A ferromagnet with one antiferromagnetic bond on a graph of seven sites and ten bonds

For spins ½, Dᵢⱼ = 1/4 − Sᵢ·Sⱼ projects a pair on its singlet. Up to which K is the polarized state, of energy 0, a ground state?
  (a) H = D₁₃ + D₁₄ + D₁₅ + D₁₆ + D₂₇ + D₃₇ + D₄₇ + D₅₇ + D₆₇ − K·D₁₂
  (b) H = 3D₁₃ + 3D₁₄ + 4D₁₅ + 4D₁₆ + D₂₇ + D₃₇ + D₄₇ + 4D₅₇ + 4D₆₇ − K·D₁₂
  (c) H = 3D₁₃ + 4D₁₄ + 4D₁₅ + 4D₁₆ + D₂₇ + D₃₇ + 4D₄₇ + 4D₅₇ + 4D₆₇ − K·D₁₂
  (d) H = D₁₃ + 2D₁₄ + D₁₅ + D₁₆ + D₂₇ + 2D₃₇ + 4D₄₇ + 2D₅₇ + 2D₆₇ − K·D₁₂

Bounds are rounded outwards (lower ones down, upper ones up).

(a) By the octopus inequality of Caputo, Liggett and Richthammer, a star of positive couplings obeys Σᵢ JᵢDₖᵢ ≥ Σ JᵢJⱼDᵢⱼ/ΣJ, summed over the pairs of its ends, just as a star of conductances equals a mesh. Remove sites 3, 4, 5, 6 and 7 in turn:
  D₁₃ + D₃₇ ≥ (1/2)D₁₇
  D₁₄ + D₄₇ ≥ (1/2)D₁₇, making D₁₇
  D₁₅ + D₅₇ ≥ (1/2)D₁₇, making (3/2)D₁₇
  D₁₆ + D₆₇ ≥ (1/2)D₁₇, making 2D₁₇
  2D₁₇ + D₂₇ ≥ (2/3)D₁₂
So H ≥ (2/3 − K)D₁₂, whatever the number of flipped spins.

One flipped spin with amplitudes cᵢ has 2⟨ψ|Dᵢⱼ|ψ⟩ = (cᵢ − cⱼ)². Take the network's voltages, in reverse order: c₁ = 6, c₂ = 0,
  c₇ = (c₂ + 2c₁)/3 = 4
  c₆ = (c₁ + c₇)/2 = 5
  c₅ = (c₁ + c₇)/2 = 5
  c₄ = (c₁ + c₇)/2 = 5
  c₃ = (c₁ + c₇)/2 = 5
Then 2⟨ψ|H|ψ⟩ = 1² + 1² + 1² + 1² + 4² + 1² + 1² + 1² + 1² − 6²K = 24 − 36K. The threshold is exactly K = 2/3 ≈ 0.6667.

Subtracting the mean of c leaves this unchanged, and makes the squared norm 152 − 30²/7 = 164/7. At K = 1, then, the ground-state energy is at least 2/3 − 1 = −1/3 ≥ −0.3334 and at most (24 − 36)/(2·(164/7)) = −21/82 ≤ −0.2560. Numerically (uncertified) it is −0.264.

(b) Remove sites 3, 4, 5, 6 and 7 in turn:
  3D₁₃ + D₃₇ ≥ (3/4)D₁₇
  3D₁₄ + D₄₇ ≥ (3/4)D₁₇, making (3/2)D₁₇
  4D₁₅ + 4D₅₇ ≥ 2D₁₇, making (7/2)D₁₇
  4D₁₆ + 4D₆₇ ≥ 2D₁₇, making (11/2)D₁₇
  (11/2)D₁₇ + D₂₇ ≥ (11/13)D₁₂
So H ≥ (11/13 − K)D₁₂.

The voltages are c₁ = 26, c₂ = 0,
  c₇ = (2c₂ + 11c₁)/13 = 22
  c₆ = (c₁ + c₇)/2 = 24
  c₅ = (c₁ + c₇)/2 = 24
  c₄ = (3c₁ + c₇)/4 = 25
  c₃ = (3c₁ + c₇)/4 = 25
Then 2⟨ψ|H|ψ⟩ = 3·1² + 3·1² + 4·2² + 4·2² + 22² + 3² + 3² + 4·2² + 4·2² − 26²K = 572 − 676K. The threshold is exactly K = 11/13 ≈ 0.8462.

The squared norm becomes 3562 − 146²/7 = 3618/7. At K = 1, then, the ground-state energy is at least 11/13 − 1 = −2/13 ≥ −0.1539 and at most (572 − 676)/(2·(3618/7)) = −182/1809 ≤ −0.1006. Numerically it is −0.101.

(c) Remove sites 3, 4, 5, 6 and 7 in turn:
  3D₁₃ + D₃₇ ≥ (3/4)D₁₇
  4D₁₄ + 4D₄₇ ≥ 2D₁₇, making (11/4)D₁₇
  4D₁₅ + 4D₅₇ ≥ 2D₁₇, making (19/4)D₁₇
  4D₁₆ + 4D₆₇ ≥ 2D₁₇, making (27/4)D₁₇
  (27/4)D₁₇ + D₂₇ ≥ (27/31)D₁₂
So H ≥ (27/31 − K)D₁₂.

The voltages are c₁ = 31, c₂ = 0,
  c₇ = (4c₂ + 27c₁)/31 = 27
  c₆ = (c₁ + c₇)/2 = 29
  c₅ = (c₁ + c₇)/2 = 29
  c₄ = (c₁ + c₇)/2 = 29
  c₃ = (3c₁ + c₇)/4 = 30
Then 2⟨ψ|H|ψ⟩ = 3·1² + 4·2² + 4·2² + 4·2² + 27² + 3² + 4·2² + 4·2² + 4·2² − 31²K = 837 − 961K. The threshold is exactly K = 27/31 ≈ 0.8710.

The squared norm becomes 5113 − 175²/7 = 738. At K = 1, then, the ground-state energy is at least 27/31 − 1 = −4/31 ≥ −0.1291 and at most (837 − 961)/(2·738) = −31/369 ≤ −0.0840. Numerically it is −0.0845.

(d) Remove sites 3, 4, 5, 6 and 7 in turn:
  D₁₃ + 2D₃₇ ≥ (2/3)D₁₇
  2D₁₄ + 4D₄₇ ≥ (4/3)D₁₇, making 2D₁₇
  D₁₅ + 2D₅₇ ≥ (2/3)D₁₇, making (8/3)D₁₇
  D₁₆ + 2D₆₇ ≥ (2/3)D₁₇, making (10/3)D₁₇
  (10/3)D₁₇ + D₂₇ ≥ (10/13)D₁₂
So H ≥ (10/13 − K)D₁₂.

The voltages are c₁ = 13, c₂ = 0,
  c₇ = (3c₂ + 10c₁)/13 = 10
  c₆ = (c₁ + 2c₇)/3 = 11
  c₅ = (c₁ + 2c₇)/3 = 11
  c₄ = (c₁ + 2c₇)/3 = 11
  c₃ = (c₁ + 2c₇)/3 = 11
Then 2⟨ψ|H|ψ⟩ = 2² + 2·2² + 2² + 2² + 10² + 2·1² + 4·1² + 2·1² + 2·1² − 13²K = 130 − 169K. The threshold is exactly K = 10/13 ≈ 0.7692.

The squared norm becomes 753 − 67²/7 = 782/7. At K = 1, then, the ground-state energy is at least 10/13 − 1 = −3/13 ≥ −0.2308 and at most (130 − 169)/(2·(782/7)) = −273/1564 ≤ −0.1745. Numerically it is −0.178.